Bose–Hubbard model on the dimerized chain at fixed chemical potential: moment bootstrap

Each site of the infinite dimerized chain (odd and even bonds alternate) holds any number of bosons, n = b†b. A site has 1 odd bond and 1 even bond.
H = −Σ_odd (b_i†b_j + h.c.) − 2 Σ_even (b_i†b_j + h.c.) + 5 Σ n_i(n_i − 1) − 2 Σ n_i.
Bound e, the lowest energy per site over all particle numbers.

Bounds and proved ranges are rounded outwards (lower ends down, upper ends up). Gaps come from the rounded bounds.

For a first lower bound, dropping (b_i − b_j)†(b_i − b_j) ≥ 0 from every bond leaves 5n(n − 1) − 5n on each site. For n = 0, 1, 2, … this convex function starts 0, −5, 0, 15, so e ≥ −5.

Trial states give the upper bounds −2.552 from a mean-field product with ⟨n⟩ = 0.88 and |⟨b⟩| = 0.73; −2.839 from a product of clusters of 4 sites; −2.795, −2.926, −2.928 and −2.928 from matrix-product states of bond dimension 2, 4, 8 and 12.

The bootstrap works with the moments of a large periodic lattice's ground state, which stays a ground state when averaged over the space group, complex conjugation and the global phase. Let 1 be a neighbour of site 0 across an odd bond and 2 be a neighbour across an even bond, and average over the choices. Then
e = −2⟨n⟩ + 5⟨b†²b²⟩ − ⟨b₀†b₁⟩ − 2⟨b₀†b₂⟩.
Minimizing this under constraints that the ground state obeys gives a lower bound. For any operators O, the matrix ⟨O†O′⟩ is positive (positivity), and ⟨[H, O]⟩ = 0 (stationarity). As no O can lower the energy, the matrix G(O, O′) = ½⟨O†[H, O′] + O′†[H, O]⟩ is positive too (stability). For example,
G(b, b) = 2⟨n⟩ − 10⟨b†²b²⟩ + ⟨b₀†b₁⟩ + 2⟨b₀†b₂⟩
G(b†, b†) = −2 + 18⟨n⟩ + 10⟨b†²b²⟩ − ⟨b₀†b₁⟩ − 2⟨b₀†b₂⟩
G(n, n) = ⟨b₀†b₁⟩ + 2⟨b₀†b₂⟩
G(b², b²) = −6⟨b†²b²⟩ − 20⟨b†³b³⟩ + 2⟨b₀†²b₀b₁⟩ + 4⟨b₀†²b₀b₂⟩
G(b†b², b†b²) = −8⟨b†²b²⟩ − 28⟨b†³b³⟩ − 10⟨b†⁴b⁴⟩ + 2⟨b₀†²b₀b₁⟩ + 4⟨b₀†²b₀b₂⟩ + ⟨b₀†³b₀²b₁⟩ + 2⟨b₀†³b₀²b₂⟩
G(b†², b†²) = 12 + 144⟨n⟩ + 126⟨b†²b²⟩ + 20⟨b†³b³⟩ − 4⟨b₀†b₁⟩ − 8⟨b₀†b₂⟩ − 2⟨b₀†²b₀b₁⟩ − 4⟨b₀†²b₀b₂⟩
G(b, b†b²) = −8⟨b†²b²⟩ − 10⟨b†³b³⟩ + ⟨b₀†²b₀b₁⟩ + 2⟨b₀†²b₀b₂⟩

The first rung is positivity for the operators 1, b₀², b₀³, and b, b† and n on site 0 and its 2 neighbours. Later rungs add stationarity and stability, which grow with the moments in use, and these groups of operators with their adjoints (not counting any that the first rung has):
hops (16 operators): b_i†b_j, n_j on bonds with an end within two steps
far (24 operators): b within seven steps
two-step (6 operators): b_i†b_k for two-step paths that contain site 0
cubics (70 operators): b_i, n_i b_i, n_i b_j, b_i†b_j² on the hops' bonds
pairs (25 operators): b_i², b_i b_j there
quartics (37 operators): b_i†²b_i², b_i†²b_i b_j, n_i n_j there
integers: ⟨O†(n₀ − m)(n₀ − m − 1)O′⟩ is positive, for m = 0…3 and O of degree 2 or less
Each dual certificate is checked in interval arithmetic. Its residual is controlled by a priori bounds ⟨b†ᵏbᵏ⟩ ≤ 1.5, 0.75, 0.39, 0.26, … for k = 1, 2, …, which follow from G(bᵏ, bᵏ) ≥ 0.

Each row keeps the earlier constraints. Where there was a choice, the first column shows the gap that each candidate would leave, and the best was taken. Gaps to −2.928 are relative to the size of the best trial state's hopping energy, which is 1.74.
gap if added | added | moments | largest matrix | e ≥ | gap | seconds (other candidates excluded)
– | first rung | 9 | 4 | −5.001 | 119% | 0.02
– | stationarity and stability | 15 | 4 | −5.001 | 119% | 0.03
hops 18%, far 119%, two-step 89%, cubics 16%, pairs 119%, quartics 119%, integers 119% | cubics | 211 | 38 | −3.198 | 16% | 0.1
hops 11%, far 15%, two-step 14%, pairs 8.9%, quartics 11%, integers 6.7% | integers | 1029 | 38 | −3.045 | 6.7% | 3
hops 5.6%, far 6.1%, two-step 6.7%, pairs 6.3%, quartics 5.8% | hops | 1208 | 38 | −3.025 | 5.6% | 5
far 5.2%, two-step 5.2%, pairs 5.5%, quartics 4.1% | quartics | 1352 | 57 | −3.000 | 4.1% | 5
far 3.9%, two-step 3.3%, pairs 4.0% | two-step | 1485 | 63 | −2.986 | 3.3% | 4
far 3.2%, pairs 3.2% | far | 1689 | 63 | −2.983 | 3.2% | 5
– | pairs | 1823 | 63 | −2.980 | 3.0% | 9
The last rung has 200 stationarity equations. Its gap is 12% without stability, 4.8% without hops, 4.7% without quartics, 4.3% without cubics, 3.9% without integers, 3.7% without two-step, 3.2% without stationarity, 3.2% without pairs and 3.2% without far.

Some optimal moments of the first and last rungs follow. They are uncertified, and quantities at an optimum use their unrounded values. Extremizing a moment on the last rung, with the energy held below the best trial state's, proves a range for it. A dash marks a first-rung moment that isn't in e, or a range that wasn't calculated.
moment | first rung | last rung | proved range
⟨n⟩ | 1.00 | 0.97 | 0.86 to 1.02
⟨b†²b²⟩ | 0.000 | 0.162 | 0.117 to 0.207
⟨b₀†b₁⟩ | 1.00 | 0.52 | 0.38 to 0.59
⟨b₀†b₂⟩ | 1.000 | 0.667 | –
⟨n₀n₁⟩ | – | 0.890 | –
⟨b†³b³⟩ | – | 0.006 | –
At the last optimum, G(b, b†b²)² ≤ G(b, b) G(b†b², b†b²) reads 0.403² ≤ 2.17 × 0.494. The bounds leave open whether the density is exactly 1. Maximizing e under the same constraints, with no trial state, gives e ≤ −2.387. In all, −2.980 ≤ e ≤ −2.928. Fitted to the last rung's moments, the operator A ≈ b₀ + 2.72n₀b₀ − 0.5 Σ_odd b_j − 1.12 Σ_even b_j − 0.034n₀ Σ_odd b_j − 0.085n₀ Σ_even b_j − 0.32 Σ_odd n_j b_j − 0.79 Σ_even n_j b_j has ⟨A†A⟩ = 0.014 before rounding, against 0.97 for its first term alone, so its square is a nearly tight constraint.

With stationarity, stability, cubics, integers and hops added, at other chemical potentials:
coefficient of Σ n | e ≥ | trial state's e | ⟨n⟩
1/2 | −1.013 | −0.937 | 0.48 to 0.76
−9/2 | −5.57 | −5.42 | 0.97 to 1.23
−7 | −8.59 | −8.40 | 1.17 to 1.54